Is there a gap in a four-state chain with the moves 10 ↔ 30, 11 ↔ 23 and 22 ↔ 33?

Each site of an infinite chain has the states |0⟩, |1⟩, |2⟩, |3⟩, and H = Σhᵢ, where hᵢ acts on 2 consecutive sites as P₁ + 2P₂ + 3P₃ + P₄, with orthogonal projectors on
P₁: 2|10⟩ − |30⟩
P₂: 2|11⟩ − |23⟩
P₃: |22⟩ − 2|33⟩
P₄: |32⟩
Bound Δ, the infimum of the positive spectrum over all finite defects and domain walls between zero-energy states.

All bounds are rounded outwards (lower ones down, upper ones up). The percentage width comes from the printed bounds.

The moves conserve the count N(1) + N(2) + N(3). Up to period 3, the repeating patterns on which no term acts are 0, 02, 12, 13, 002 and 012.

Upper bounds. H maps a finite defect in such patterns only to other shapes and positions of it, and any positive level among these is at least Δ. A search of hundreds of defects for low levels gave these examples:
- …1313 000…, …3131 1 000…, …1313 23 000… and …1313 21 000… form a closed class, which stays in place. On it 5H = [[1,−2,0,0], [−2,12,−4,0], [0,−4,8,−2], [0,0,−2,9]]. Here the lowest level is at most 0.1125, a root of 25x³ − 125x² + 156x − 16.
- …000 2 3131…, …000 11 1313…, …000 123 3131…, …000 1222 1313… and …000 1332 1313… form a closed class, which stays in place. On it 5H = [[2,−4,0,0,0], [−4,16,−4,0,0], [0,−4,14,−6,0], [0,0,−6,6,−6], [0,0,0,−6,17]]. Here the lowest level is at most 0.08598, a root of 25x³ − 175x² + 294x − 24.
- …000 211 000… belongs to a closed class of 7 shapes, which stays in place. Here the lowest level is at most 0.0623780.

On 3 sites, h₁+h₂ splits the strings on which it acts into connected classes. Those with the lowest nonzero levels are:
010 030 (and 4 more with this spectrum): [[4,−2], [−2,1]]/5, eigenvalues 0, 1
011 023: [[8,−4], [−4,2]]/5, eigenvalues 0, 2
032 (and 3 more with this spectrum): 1
110 130 210 230: [[12,−2,0,−4], [−2,1,0,0], [0,0,4,−2], [−4,0,−2,3]]/5, characteristic polynomial x(x − 1)(25x² − 75x + 16), eigenvalues 0, (15 − √161)/10, 1, (15 + √161)/10
111 123 231: [[16,−4,−4], [−4,2,0], [−4,0,2]]/5, eigenvalues 0, 2/5, 18/5
112 232 (and 1 more with this spectrum): [[8,−4], [−4,7]]/5, characteristic polynomial 5x² − 15x + 8, eigenvalues (15 − √65)/10, (15 + √65)/10
113 222 233 332: [[8,0,−4,0], [0,6,−6,−6], [−4,−6,14,0], [0,−6,0,17]]/5, characteristic polynomial 125x⁴ − 1125x³ + 3160x² − 2760x + 288, eigenvalues 0.120, 1.39, 3.28, 4.21
211 223 322 333: [[8,−4,0,0], [−4,5,0,−6], [0,0,8,−6], [0,−6,−6,24]]/5, characteristic polynomial 125x⁴ − 1125x³ + 2800x² − 2220x + 288, eigenvalues 0.160, 1.26, 2.08, 5.50
220 310 330: [[3,0,−6], [0,4,−2], [−6,−2,13]]/5, characteristic polynomial x(25x² − 100x + 63), eigenvalues 0, (10 − √37)/5, (10 + √37)/5

Lower bounds. Let εₘ be the least nonzero level of m consecutive terms with open ends. Terms more than 1 apart commute, so their products are ≥ 0, and ‖h‖ ≤ 3. Squaring the block and adding its translates, as Knabe did, then gives Δ ≥ (mεₘ − 3)/(m − 1), which no length below makes positive. More flexibly, a semidefinite program makes Σᵢⱼhᵢhⱼ/(m − |i − j|) − γΣhᵢ/m + Y⊗1 − 1⊗Y ≥ 0 on the block, where Y acts on the excited states of m − 1 terms, within each class of strings that they connect. Over all translates Y cancels and only distant products are missing, so H² ≥ γH and Δ ≥ γ.
m | largest matrix | εₘ ≥ | in the class of | unknowns in Y | γ | seconds
2 | 4 | 0.1201 | 113 | 4 | fails (≈ −2.2) | 0.03
3 | 9 | 0.0623 | 2110 | 51 | fails (≈ −0.40) | 0.1
4 | 19 | 0.0623 | 02110 | 404 | 0.0623779 | 1
5 | 44 | 0.0623 | 002110 | – | not run | 0.3

What mattered at m = 4. Each version of that inequality is limited by a worst block state (uncertified), whose products at distance 0, 1, … add up to about the best γ, in units of its energy. With Y = 0 it has ≈0, 45, 47, 8% of its energy on successive terms (averaged over degenerate states), whereas Y forces equal shares.
version | % of its energy in the leading parts of h | products by distance | γ
Y = 0 | P₃: 67, P₂: 21, P₄: 12 | 2.544, −3.261, ≈0, ≈0 | none
no products beyond distance 1 | P₂: 88, P₄: 12 | 1.885, −2.344 | none
full | P₃: 46, P₁: 22, P₄: 18, P₂: 14 | 2.0667, −2.0548, 0.0504, ≈0 | 0.0623779

So 0.0623779 ≤ Δ ≤ 0.0623780, a width of under 0.001% of the upper bound.